One qubit and two modes with anisotropic and transverse coupling

With Pauli matrices X, Y, Z and untruncated oscillators a and b, in units of a's quantum,
H = 0.25Z + a†a + 2b†b + [(0.8X − 0.4iY)a† + h.c.] + 0.6X(b + b†).
Bound the ground energy E from below, by sums of squares and by constraints on the ground state's moments.

Bounds are rounded outwards (lower ones down, upper ones up). Gaps and percentages come from the printed numbers, unless stated otherwise.

H is real and commutes with Z(−1)^(a†a + b†b). A Ritz state with up to 10 quanta gives E ≤ −0.9588293, which is S ≈ 0.709 below the uncoupled level at −0.250. Dropping the squares A†A with A = 0.8X − 0.4iY + a and 2A†A with A = 0.3X + b leaves −0.98 − 0.39Z, so E ≥ −1.3700, a gap of 0.58 S.

Any other squares A†A may be dropped too, if what remains acts on the qubit alone. Letting A combine a, a†, b, b† and qubit operators of the same symmetry gives −1.1126, closing 63% of that gap. Further terms in A, the best pair first:
Za and Za†: −0.9829, 94% closed (in their place, the pair with Zb would reach about −1.0814).
Zb and Zb†: −0.9790, 95% closed.

Pruned and rounded, such a certificate is H = R + Σ Qᵢⱼvᵢ†vⱼ, with Q positive semidefinite and given by its lower triangle:
v = (X, iY, a, a†, b, Za, Za†),
Q = [0.54; −0.07, 0.36; 0.33, −0.13, 0.44; 0.07, 0.07, 0, 0.06; 0.6, 0, 0, 0, 2; −0.13, 0.33, −0.06, 0, 0, 0.44; 0.07, 0.07, 0, 0.06, 0, 0, 0.06].
Expanding reproduces H's terms with oscillators, here up to adjoints:
Xa: 0.33 + 0.07 + 0.33 + 0.07 = 0.8
iYa: 0.13 + 0.07 + 0.13 + 0.07 = 0.4
Xb: 0.6
a†a: 0.44 + 0.06 + 0.44 + 0.06 = 1
b†b: 2
Za†a: −2·0.06 + 2·0.06 = 0
What remains is R = −1.02 − 0.01Z, whose lowest eigenvalue gives E ≥ −1.03. This short version closes 83% of the first gap.

Allowing every A that is linear in the oscillators is the same as minimizing ⟨H⟩ over moments of degree 2 with all ⟨A†A⟩ ≥ 0, and gives −0.9790. An eigenstate also has ⟨[H, O]⟩ = 0, which that optimum violates. Of the most violated cases, these four gain most, with shares from unrounded bounds:
[H, Xa] = −0.8 − 0.4Z − Xa + 0.5iYa + 0.8(Za² − Za†a) has the mean 0.099. Imposed alone, it closes 18% of what is left.
[H, Xb] = −0.6 − 2Xb + 0.5iYb + 0.8(Zab − Za†b) has the mean 0.040. Imposed alone, it closes 3.1% of what is left.
[H, iYa] = −0.4 − 0.8Z + 0.5Xa − iYa − 1.6(Za² + Za†a) − 1.2(Zab + Zb†a) has the mean −0.096. Imposed alone, it closes 3.0% of what is left.
[H, iYb] = −0.6Z + 0.5Xb − 2iYb − 1.6(Zab + Za†b) − 1.2(Zb² + Zb†b) has the mean −0.042. Imposed alone, it closes 1.2% of what is left.
A ground state has ⟨O†[H, O]⟩ ≥ 0 as well, since O cannot lower its energy. The cases that limit the fourth moments are
O = a²: ⟨1.6Xa†²a − 0.8iYa†²a + 2a†²a²⟩ ≤ 0.
O = ab: ⟨0.6Xa†b†a + 0.8Xa†b†b − 0.4iYa†b†b + 3a†b†ab⟩ ≤ 0.
O = b²: ⟨1.2Xb†²b + 4b†²b²⟩ ≤ 0.

In the table O runs over the products whose commutator fits the degree, and ⟨Oᵢ†[H, Oⱼ]⟩ is a positive matrix.
constraints | moments | lower bound | gap/S | time
degree 2: squares | 17 | −0.9790 | 0.028 | 8 ms
and [H, O] | 17 | −0.9741 | 0.022 | 8 ms
and O†[H, O] | 17 | −0.9741 | 0.022 | 10 ms
degree 4: squares alone | 75 | −0.9790 | 0.028 | 30 ms
and O†[H, O] for O = a², ab, b² | 75 | −0.95960 | 0.0011 | 20 ms
and [H, O] | 75 | −0.95913 | 4.2e-4 | 30 ms
and O†[H, O] | 75 | −0.9588364 | 1.0e-5 | 40 ms
Squares of degree 4 alone gain nothing, as their quartic terms cannot cancel. The solver's residuals are bounded with the ground state's ‖aᵏψ‖ ≤ 1.2ᵏ and ‖bᵏψ‖ ≤ 0.3ᵏ, which follow from taking those powers for O. Maximizing ⟨H⟩ under the last row's constraints gives E ≤ −0.939 with no trial state.

With ⟨H⟩ held below the Ritz bound, the sixth row encloses these moments of the equal mixture of ground states:
moment | first row's optimum (uncertified) | proved
⟨Z⟩ | 0.153 | [0.124, 0.127]
⟨Xa⟩ | −0.766 | [−0.7169, −0.7160]
⟨iYa⟩ | −0.298 | [−0.281, −0.278]
⟨Xb⟩ | −0.277 | [−0.2660, −0.2657]
⟨a²⟩ | 0.494 | [0.4608, 0.4618]
⟨a†a⟩ | 0.624 | [0.554, 0.556]
⟨b†b⟩ | 0.077 | [0.0720, 0.0723]